24 + 5 unequal charges on the sphere S² with the logarithmic repulsion −ln r

29 classical particles lie on the unit sphere in ℝ³: 24 of kind A with charge q = 1 and 5 of kind B with charge q = 2. A pair at chord distance r has the energy qq′ times −ln r. Enclose the lowest total energy E₀.

Bounds are rounded outwards (lower ones down, upper ones up). Unless stated otherwise, gaps come from the printed bounds.

With t = x·y = 1 − r²/2, two unit charges have f(t) = −½ ln(2 − 2t). The zonal polynomials of S² are P₁ = t, P₂ = (3t² − 1)/2, P₃ = (5t³ − 3t)/2, P₄ = (35t⁴ − 30t² + 3)/8, … By the addition theorem, Σ_ij z_i z_j P_k(t_ij) ≥ 0 for any weights z.

First take z = q. Then any h = Σ c_k P_k ≤ f with c₁, c₂, … ≥ 0 gives E₀ ≥ [1156c₀ − 44h(1)]/2, as Σq = 34 and Σq² = 44. That is the Delsarte–Yudin problem for M = 289/11 ≈ 26.273 equal particles. If their low multipoles vanished, a particle's partners would have Σ t^j = M⟨t^j⟩ − 1, with the uniform average ⟨t^j⟩, that is −1, 7.7576, −1, 4.2545, −1, 2.7532, … The best h of degree m touches f at the nodes t of their Gauss or Radau rule, with weights w, and proves 22 Σ w f. The table skips some m, and uses the unrounded t and w.
m | t (w) | f(t) | lower bound
1 | −0.040 (25.27) | −0.3660 | −203.5
2 | −1 (6.29), 0.278 (18.99) | −0.6931, −0.1834 | −172.5
3 | −0.598 (12.51), 0.508 (12.76) | −0.5808, 0.007808 | −157.72
4 | −1 (2.76), −0.328 (12.76), 0.610 (9.75) | −0.6931, −0.4884, 0.1238 | −152.64
5 | −0.790 (6.81), −0.065 (10.99), 0.681 (7.48) | −0.6376, −0.3779, 0.2242 | −150.00
8 | −1 (0.59), −0.822 (4.12), −0.382 (7.16), 0.206 (7.82), 0.734 (5.58) | −0.6931, −0.6465, −0.5085, −0.2310, 0.3154 | −148.675

A single h touches f at the same t for all pairs, whatever their charges. Instead give pairs of the kinds a and b their own h_ab = c_ab + Σ G_k[a, b] P_k ≤ f. If the matrices G_k are positive semidefinite, each multipole term T_k = ½ Σ_ij q_i q_j G_k[a_i, a_j] P_k(t_ij) is nonnegative, and E is a constant plus Σ_pairs qq′(f − h_ab) + Σ T_k. A certificate of degree 4, checked in interval arithmetic, is
h_AA = −0.23059 + 0.6603 P₁ + 0.2806 P₂ + 0.1302 P₃ + 0.0473 P₄
h_AB = −0.2328 + 0.6474 P₁ + 0.2644 P₂ + 0.1125 P₃ + 0.0351 P₄
h_BB = −0.23615 + 0.6348 P₁ + 0.2492 P₂ + 0.0975 P₃ + 0.0261 P₄
The G_k pass an exact positivity test, with determinants 3.2×10⁻⁵, 1.8×10⁻⁵, 3.8×10⁻⁵, 2.5×10⁻⁶. The constant is qq′c_ab for each pair, less ½q² Σ_k G_k[a, a] for each particle:
E₀ ≥ 276 × (−0.23059) + 240 × (−0.2328) + 40 × (−0.23615) − 12 × 1.1184 − 10 × 1.0076 = −152.45764.

Semidefinite programs give the best certificates. The middle columns are the dual optimum's nearest shell with at least 0.05 partners, as t (partners), and are uncertified.
degree | A around A | A around B | B around B | lower bound | seconds
1 | −0.021 (23) | −0.053 (24) | −0.086 (4) | −203.5 | 0.08
2 | 0.304 (17.63) | 0.259 (17.15) | 0.212 (3.49) | −172.4 | 0.1
4 | 0.644 (9.46) | 0.579 (7.63) | 0.511 (2.65) | −152.44 | 0.2
6 | 0.759 (5.9) | 0.667 (5.19) | 0.574 (2.17) | −148.685 | 0.2
9 | 0.792 (4.35) | 0.699 (5.55) | 0.583 (1.1) | −148.0491 | 0.3
15 | 0.794 (4.02) | 0.699 (6.46) | 0.591 (0.27) | −148.0287 | 0.7
24 | 0.794 (4.02) | 0.699 (6.44) | 0.59 (0.28) | −148.0279 | 1.0

The best of 800 numerical descents (point group C2) has its nearest pairs in these ranges (up to four in a row).
pairs | t (partners) | energy of all such pairs
A around A | 0.83 to 0.74 (3.92), 0.66 to 0.61 (0.33), 0.5 to 0.23 (5.42), 0.16 (0.17) | −65.972665
A around B | 0.72 to 0.68 (5.6), 0.59 (0.4), 0.27 to 0.12 (4.8), −0.09 to −0.11 (0.8) | −70.809648
B around B | 0.59 (0.8), 0.11 to 0.04 (2.4), −0.31 (0.4), −0.98 (0.4) | −11.179782
So −148.0279 ≤ E₀ ≤ −147.9620. Relative to the correlation energy (the 40.57 saved over random positions), the gap is 1.8% with a single h of degree 8, and with matrices 137% at degree 1, 60% at 2, 11% at 4, 1.8% at 6, 0.21% at 9, 0.16% at 15 and 0.16% at 24.

From unrounded values, the last gap comes from f − h on AA pairs (28%), T₉ (13%), f − h on AB pairs (11%), T₈ (10%) and other terms, each no larger (38% in all). In the degree-24 certificate, the top eigenvectors of G₁, G₂, …, times the charges, weight a B 1.94, 1.82, 1.64, 1.39, 1.08, 0.68, 0.18 times as much as an A, against the charge ratio 2.